A sum of squares for two coupled anharmonic coordinates

(a) A particle in two dimensions has H = −∇² + V with V = 9x⁴ + x²y²/2 + 9y⁴ + 2y² (ħ²/2m = 1). E₀ is its lowest energy. Enclose E₀ between a sum of squares and a Gaussian.
(b) As in (a), with V = 9x⁴ + 4x²y² + 9y⁴ + 2y².

Bounds are rounded outwards (lower ones down, upper ones up). Gaps and percentages come from the rounded numbers as printed.

(a) For any real vector field W, H = ΣAᵢ†Aᵢ + U with Aᵢ = ∂ᵢ + Wᵢ and U = V + div W − |W|². So E₀ ≥ min U.

W = (2x, 2y) has div W = 4 and |W|² = 4x² + 4y², so
  U = 9x⁴ + x²y²/2 + 9y⁴ − 4x² − 2y² + 4
    = 9(x² − y²/12 − 2/9)² + (143/16)(y² − 56/429)² + 2x²y² + 1460/429
and E₀ ≥ 1460/429 > 3.40.

W = (2x, 5y/2) has div W = 9/2 and |W|² = 4x² + 25y²/4, so
  U = 9x⁴ + x²y²/2 + 9y⁴ − 4x² − 17y²/4 + 9/2
    = 9(x² − y²/12 − 2/9)² + (143/16)(y² − 10/39)² + 2x²y² + 541/156
and E₀ ≥ 541/156 > 3.46.

Upper bound. Let ψ² be Gaussian with variances (α, β) and mean 0, so that its kinetic energy is 1/(4α) + 1/(4β). Here ⟨V⟩ = 27α² + αβ/2 + 27β² + 2β. With α = 1/6 and β = 1/6, E₀ ≤ (3/2 + 3/2) + (3/4 + 1/72 + 3/4 + 1/3) = 349/72 < 4.85.

So 3.46 ≤ E₀ ≤ 4.85, a gap of 29% of the zero-point energy. Numerically (uncertified) E₀ ≈ 4.759. On the same scale the lower bounds 3.40 and 3.46 miss it by 29% and 27%, and the upper by 1.9%.

(b) W = (5x/2, 5y/2) has div W = 5 and |W|² = 25x²/4 + 25y²/4, so
  U = 9x⁴ + 4x²y² + 9y⁴ − 25x²/4 − 17y²/4 + 5
    = 9(x² + y²/6 − 25/72)² + (35/4)(y² − 11/60)² + x²y² + 869/240
and E₀ ≥ 869/240 > 3.62.

Upper bound. Here ⟨V⟩ = 27α² + 4αβ + 27β² + 2β. With α = 1/6 and β = 1/6, E₀ ≤ (3/2 + 3/2) + (3/4 + 1/9 + 3/4 + 1/3) = 89/18 < 4.95.

So 3.62 ≤ E₀ ≤ 4.95, a gap of 27% of the zero-point energy. Numerically (uncertified) E₀ ≈ 4.852. On the same scale the lower bound misses it by 25%, and the upper by 2.0%.